A separable force with a repulsive part

(a) An s wave u(r), with u(0) = 0, has the energy ∫u′² − g(∫Au)² + h(∫Bu)², where A = e^(−r) + e^(−2r), B = e^(−3r), g = 20 and h = 48. Enclose its lowest energy E₀.
(b) As in (a), with h = 100.
(c) As in (a), with h = 200.

Bounds are rounded outwards (lower ones down, upper ones up), and the test's values are rounded towards 1. Gaps and percentages come from the rounded numbers as printed.

(a) Dropping both positive terms, E₀ ≥ −g∫A² = −20(1/2 + 1/3 + 1/3 + 1/4) = −85/3. To keep the kinetic energy, let [·, ·] be the form of the inverse of κ² − d²/dr², so that [e^(−ar), e^(−br)] = 1/((a + b)(a + κ)(b + κ)). By Cauchy–Schwarz, E₀ ≥ −κ² exactly when g([A, A] − [A, B]²/(1/h + [B, B])) ≤ 1.

Without the repulsion, κ = 4 passes, as g[A, A] = 20(1/50 + 1/90 + 1/90 + 1/144) = 59/60 ≤ 1. So E₀ ≥ −16.

At κ = 11/3, [A, A] = 9/392 + 3/238 + 3/238 + 9/1156 = 6339/113288, [A, B] = 9/1120 + 9/1700 = 1269/95200 and [B, B] = 3/800. The test gives 20(6339/113288 − (1269/95200)²/(59/2400)) ≤ 0.975, so E₀ ≥ −121/9.

At κ = 7/2, [A, A] = 2/81 + 4/297 + 4/297 + 1/121 = 587/9801, [A, B] = 1/117 + 4/715 = 7/495 and [B, B] = 2/507. The test gives 20(587/9801 − (7/495)²/(67/2704)) ≥ 1.036, so E₀ < −49/4.

So −13.45 ≤ E₀ ≤ −12.25, a gap of 9.3% of the binding energy. Numerically (uncertified) E₀ ≈ −12.933. On the same scale the lower bounds −28.34, −16.00 and −13.45 miss it by 119%, 24% and 4.0%, and the upper by 5.3%.

(b) Dropping both positive terms, E₀ ≥ −g∫A² = −20(1/2 + 1/3 + 1/3 + 1/4) = −85/3.

Without the repulsion, κ = 4 passes, as g[A, A] = 20(1/50 + 1/90 + 1/90 + 1/144) = 59/60 ≤ 1. So E₀ ≥ −16.

At κ = 10/3, [A, A] = 9/338 + 3/208 + 3/208 + 9/1024 = 11121/173056, [A, B] = 9/988 + 9/1520 = 297/19760 and [B, B] = 3/722. The test gives 20(11121/173056 − (297/19760)²/(511/36100)) ≤ 0.967, so E₀ ≥ −100/9.

At κ = 3, [A, A] = 1/32 + 1/60 + 1/60 + 1/100 = 179/2400, [A, B] = 1/96 + 1/150 = 41/2400 and [B, B] = 1/216. The test gives 20(179/2400 − (41/2400)²/(79/5400)) ≥ 1.092, so E₀ < −9.

So −11.12 ≤ E₀ ≤ −9.00, a gap of 20% of the binding energy. Numerically (uncertified) E₀ ≈ −10.482. On the same scale the lower bounds −28.34, −16.00 and −11.12 miss it by 170%, 53% and 6.1%, and the upper by 14%.

(c) Dropping both positive terms, E₀ ≥ −g∫A² = −20(1/2 + 1/3 + 1/3 + 1/4) = −85/3.

Without the repulsion, κ = 4 passes, as g[A, A] = 20(1/50 + 1/90 + 1/90 + 1/144) = 59/60 ≤ 1. So E₀ ≥ −16.

At κ = 11/4, [A, A] = 8/225 + 16/855 + 16/855 + 4/361 = 2276/27075, [A, B] = 4/345 + 16/2185 = 124/6555 and [B, B] = 8/1587. The test gives 20(2276/27075 − (124/6555)²/(3187/317400)) ≤ 0.969, so E₀ ≥ −121/16.

At κ = 5/2, [A, A] = 2/49 + 4/189 + 4/189 + 1/81 = 379/3969, [A, B] = 1/77 + 4/495 = 73/3465 and [B, B] = 2/363. The test gives 20(379/3969 − (73/3465)²/(763/72600)) ≥ 1.065, so E₀ < −25/4.

So −7.57 ≤ E₀ ≤ −6.25, a gap of 19% of the binding energy. Numerically (uncertified) E₀ ≈ −7.097. On the same scale the lower bounds −28.34, −16.00 and −7.57 miss it by 299%, 125% and 6.7%, and the upper by 12%.